A donor in a parabolic dot

The confinement has ω_x = 0.1, ω_y = 1 and ω_z = 2. In effective atomic units and without spin, H = ½p² + 0.005x² + ½y² + 2z² − 1/r. Enclose E, the lowest level with odd parity under x → −x, even parity under y → −y and odd parity under z → −z, in the 3D continuum.

Bounds, including intermediate ones, are rounded outwards (lower ones down, upper ones up). Gaps and percentages come from the printed numbers.

Expanded, H = H₀ − 1/r with H₀ = ½p² + 0.005x² + ½y² + 2z². Its normal modes have Ω = 0.1 along x, with one quantum of 0.1 for the odd parity; Ω = 1 along y; Ω = 2 along z, with one quantum of 2 for the odd parity. So its spectrum in the sector starts at E₀ = 3.65.

Dropping the harmonic terms leaves the Coulomb level n = 3, so E ≥ −1/18. Giving 0.08p² to the attraction puts its level n = 3 at −(1/18)/0.16. Then H₀ − 0.08p² starts at 3.65·√0.84 ≥ 3.3452. Together, E ≥ 2.9979. From above, the trial function r² e^(−λr) with nℓ, abs(m) = 3d, 1 has ⟨H⟩ = 0.5λ² − (1/3)λ + 13.03/λ², and λ = 2.3 gives E ≤ 4.3415.

To prove E ≥ ε, show that H − ε has no negative eigenvalue. For a share t of the kinetic energy, write H − ε = [t(p² + λ²)/2 − 1/r] + W. The bracket is diagonal in the Sturmians, which are Coulomb functions with the common exponent λ and ⟨1/r⟩ = 1. Its entries are tλn − 1, with n = radial nodes + ℓ + 1, so only the first few are negative. If W ≥ 0, then W ≥ WP(PWP)⁻¹PW for any projector P (Aronszajn), and with P on a few Sturmians that leaves a finite matrix. For one function φ, with w = ⟨s, Wφ⟩ on each Sturmian s, the determinant changes sign, so that one negative eigenvalue is lifted, if ⟨φ, Wφ⟩ + Σw²/(tλn − 1) < 0. Sturmians left out of a table have w = 0.

Take t = 0.112, λ = 2.5 and ε = 3.06. Then H₀ − 0.056p² starts at 3.65·√0.888 ≥ 3.4395. That is at least ε + tλ²/2 = 3.41, so W ≥ 0. For the single Sturmian φ with nℓ, abs(m) = 3d, 1,
  Wφ = [6.66/r − 6.185 + 0.005x² + ½y² + 2z²]φ.
The table has each operator's element between s and φ at λ = 1. By scaling, w is their sum with the weights −6.185/2.5 = −2.474, 0.005/2.5³ = 0.00032, 0.5/2.5³ = 0.032 and 2/2.5³ = 0.128, plus 6.66 for s = φ.
s (nℓ, abs(m)) | overlap | x² | y² | z² | w | tλn − 1 | w²/(tλn − 1)
3d, 1 | 3 | 18 | 6 | 18 | 1.740 | −0.16 | −18.92
4d, 1 | −√6/2 | −9√6 | −3√6 | −9√6 | −0.03400 | 0.12 | 0.0096
5d, 1 | 0 | 18√21/7 | 6√21/7 | 18√21/7 | 1.638 | 0.4 | 6.708
5g, 3 | 0 | 15√2/2 | −15√2/2 | 0 | −0.3360 | 0.4 | 0.2822
5g, 1 | 0 | −45√14/14 | −15√14/14 | 30√14/7 | 1.920 | 0.4 | 9.216
6d, 1 | 0 | −9√14/14 | −3√14/14 | −9√14/14 | −0.3343 | 0.68 | 0.1643
6g, 3 | 0 | −3√5/2 | 3√5/2 | 0 | 0.1063 | 0.68 | 0.017
6g, 1 | 0 | 9√35/14 | 3√35/14 | −6√35/7 | −0.6073 | 0.68 | 0.5424
The last column and ⟨φ, Wφ⟩ = 1.740 add up to −0.24 < 0. That lifts the bracket's only negative entry, so E ≥ 3.06.

Now P takes all Sturmians with n ≤ N. The upper bound is Rayleigh–Ritz's in the same shells, with its own λ, and both are checked in interval arithmetic.
N | functions | λ | t | lower | upper | gap/binding | seconds, given λ
3 | 1 | 2.6 | 0.106 | 3.09 | 4.4 | 3.4 | 0.02
4 | 2 | 3.5 | 0.07 | 3.09 | 4.15 | 2.7 | 0.01
5 | 5 | 2.8 | 0.085 | 3.15 | 3.63 | 1.2 | 0.01
7 | 14 | 2.8 | 0.079 | 3.191 | 3.42 | 0.59 | 0.01
9 | 30 | 4 | 0.044 | 3.216 | 3.339 | 0.32 | 0.02
12 | 70 | 3 | 0.063 | 3.244 | 3.294 | 0.13 | 0.03
16 | 168 | 4 | 0.04 | 3.2562 | 3.2688 | 0.032 | 0.09
22 | 440 | 4 | 0.0395 | 3.2607 | 3.2620 | 0.0034 | 1
The binding energy obeys 0.3880 ≤ E₀ − E ≤ 0.3893, and relative gaps use its lower end. The earlier lower bounds fall short of the best upper one by 855% (free atom), 68% (shared kinetic energy) and 52% (one-function projection).

Keeping only the lowest angular momenta, at N = 16 and the same λ, with t searched afresh:
max ℓ | its weight in ψ at N = 22 (uncertified) | lower | upper
2 | 0.4928 | 3.08 | 4.06
4 | 0.2957 | 3.167 | 3.57
6 | 0.1301 | 3.206 | 3.40
8 | 0.0515 | 3.232 | 3.326
10 | 0.0194 | 3.246 | 3.293

The best Ritz function's moments (uncertified), with the first trial's in brackets, are ⟨1/r⟩ ≈ 0.467 (0.767), ⟨x²⟩ ≈ 6.03 (1.13), ⟨y²⟩ ≈ 0.477 (0.378) and ⟨z²⟩ ≈ 0.740 (1.13).

Other levels, bounded the same way:
sector | level | lower | upper | level − E ≥ | ≤
even in x, even in y, even in z | 1 | 0.35921 | 0.35932 | −2.90279 | −2.90138
even in x, even in y, odd in z | 1 | 2.77380 | 2.77383 | −0.48820 | −0.48687
odd in x, even in y, even in z | 1 | 1.21321 | 1.21373 | −2.04879 | −2.04697

Varying a factor on the confining frequencies:
factor | E₀ | binding at least | at most
0.3 | 1.095 | 0.24511 | 0.24522
0.7 | 2.555 | 0.3368 | 0.3382
1 | 3.65 | 0.3880 | 0.3893
1.4 | 5.11 | 0.4424 | 0.4481